A one-dimensional mixture of four Bose gases with contact repulsion

Spinless particles fill an infinite line, with ħ = 1, total density 1 and pair potentials λc δ(x − x′). We bound the ground-state energy per particle, E, at λ = 0.05, 0.2, 0.5 and 5.

Species | Density | Mass | c with A | c with B | c with C | c with D
A (boson) | 0.3 | 1 | 6 | 5 | 4 | 0
B (boson) | 0.2 | 1 | 5 | 5 | 2 | 4
C (boson) | 0.4 | 1 | 4 | 2 | 8 | 4
D (boson) | 0.1 | 1 | 0 | 4 | 4 | 4

Bounds on E and e(γ) are rounded outwards (lower ones down, upper ones up). Gaps come from the printed numbers.

A Lieb–Liniger gas of density n, inverse mass μ and coupling g has the energy density μn³e(γ)/2, with γ = g/(μn). Here e rises from γ at weak coupling to π²/3, and is enclosed from its integral equation, at the unrounded γ. The lowest state of any symmetry is bosonic, so this is a lower bound for any set of species that share μ and g. Split H into such pieces, where the μ's of those that hold a species add to at most its 1/mass, and the g's of those that hold a pair to at most its λc. The pieces' energies add to a lower bound.

λ | Piece | n | μ | g | γ | e(γ) ≥ | Energy
0.05 | ABC | 0.9 | 0.33 | 0.1 | 0.337 | 0.2610 | 0.03139
0.05 | AB | 0.5 | 0.42 | 0.1 | 0.476 | 0.3512 | 0.00922
0.05 | AC | 0.7 | 0.25 | 0.1 | 0.571 | 0.4090 | 0.01754
0.05 | CD | 0.5 | 0.417 | 0.2 | 0.959 | 0.6190 | 0.01613
0.05 | B | 0.2 | 0.25 | 0.05 | 1.00 | 0.6391 | 0.00064
So E ≥ 0.0749. Unused coupling: AB 0.05, BD 0.2.
0.2 | ABC | 0.9 | 0.35 | 0.4 | 1.27 | 0.76459 | 0.09754
0.2 | AB | 0.5 | 0.39 | 0.4 | 2.05 | 1.0679 | 0.02603
0.2 | AC | 0.7 | 0.25 | 0.4 | 2.29 | 1.1454 | 0.04911
0.2 | CD | 0.5 | 0.395 | 0.8 | 4.05 | 1.5947 | 0.03937
0.2 | B | 0.2 | 0.26 | 0.2 | 3.85 | 1.5522 | 0.00161
So E ≥ 0.2136. Unused coupling: AB 0.2, BD 0.8.
0.5 | ABC | 0.9 | 0.42 | 1 | 2.65 | 1.2545 | 0.1921
0.5 | AB | 0.5 | 0.31 | 1 | 6.45 | 1.9772 | 0.0383
0.5 | AC | 0.7 | 0.27 | 1 | 5.29 | 1.8155 | 0.0841
0.5 | BD | 0.3 | 0.264 | 0.37 | 4.67 | 1.7126 | 0.0061
0.5 | CD | 0.5 | 0.31 | 1.63 | 10.5 | 2.3459 | 0.0455
0.5 | B | 0.2 | 0.006 | 0.13 | 108 | 3.1717 | 0.0001
So E ≥ 0.366. Unused coupling: AB 0.5, BD 1.63, CC 0.37, CD 0.37.
5 | ABC | 0.9 | 1 | 10 | 11.1 | 2.383 | 0.8686
5 | D | 0.1 | 1 | 20 | 200 | 3.225 | 0.0016
So E ≥ 0.870. Unused coupling: AA 20, AB 15, AC 10, BB 15, BD 20, CC 30, CD 20.

From above, a group of species shares one Lieb–Liniger wavefunction, with μ averaged over its particles and g over its pairs. Groups that overlap are independent, and add the mean field λc n n′ for each two of their species. Separate domains divide the line; n is then the density inside one, and its energy is weighted by its share.

λ | Group | Domain (share) | n | μ | g | γ | e(γ) ≤ | Energy
0.05 | A | 1 (0.36) | 5/6 | 1 | 0.3 | 0.360 | 0.2767 | 0.02882
0.05 | D | 1 (0.36) | 5/18 | 1 | 0.2 | 0.720 | 0.4939 | 0.00191
0.05 | B | 2 (0.64) | 5/16 | 1 | 0.25 | 0.800 | 0.5372 | 0.00525
0.05 | C | 2 (0.64) | 0.625 | 1 | 0.4 | 0.640 | 0.4490 | 0.03508
Mean field adds 0.01250, so E ≤ 0.0836.
0.2 | A | 1 (0.36) | 5/6 | 1 | 1.2 | 1.44 | 0.8377 | 0.08726
0.2 | D | 1 (0.36) | 5/18 | 1 | 0.8 | 2.88 | 1.321 | 0.00510
0.2 | B | 2 (0.64) | 5/16 | 1 | 1 | 3.20 | 1.404 | 0.01371
0.2 | C | 2 (0.64) | 0.625 | 1 | 1.6 | 2.56 | 1.230 | 0.09609
Mean field adds 0.05000, so E ≤ 0.2522.
0.5 | A | 1 (0.37) | 30/37 | 1 | 3 | 3.70 | 1.521 | 0.1500
0.5 | D | 1 (0.37) | 10/37 | 1 | 2 | 7.40 | 2.087 | 0.0076
0.5 | B | 2 (0.63) | 20/63 | 1 | 2.5 | 7.88 | 2.135 | 0.0215
0.5 | C | 2 (0.63) | 40/63 | 1 | 4 | 6.30 | 1.959 | 0.1579
Mean field adds 0.1270, so E ≤ 0.464.
5 | A | 1 (0.34) | 15/17 | 1 | 30 | 34.0 | 2.936 | 0.3429
5 | D | 1 (0.34) | 5/17 | 1 | 20 | 68.0 | 3.105 | 0.0134
5 | BC | 2 (0.66) | 10/11 | 1 | 25 | 27.5 | 2.862 | 0.7096
So E ≤ 1.066.

Method | λ = 0.05 | λ = 0.2 | λ = 0.5 | λ = 5
E ≥, pieces of one species (0.03 s per λ) | 0.0326 | 0.0802 | 0.116 | 0.158
E ≥, pieces of up to two species (0.1 s) | 0.0672 | 0.1874 | 0.308 | 0.537
E ≥, pieces of up to three species (0.1 s) | 0.0749 | 0.2136 | 0.366 | 0.870
E ≥, pieces of up to four species (0.1 s) | 0.0749 | 0.2136 | 0.366 | 0.870
E ≤, all independent | 0.0917 | 0.3163 | 0.707 | 6.059
E ≤, one group | 0.0901 | 0.2906 | 0.561 | 1.386
E ≤, all apart | 0.1229 | 0.3772 | 0.688 | 1.450
E ≤, best grouping | 0.0836 | 0.2522 | 0.464 | 1.066
best gap/upper bound | 10% | 15% | 21% | 18%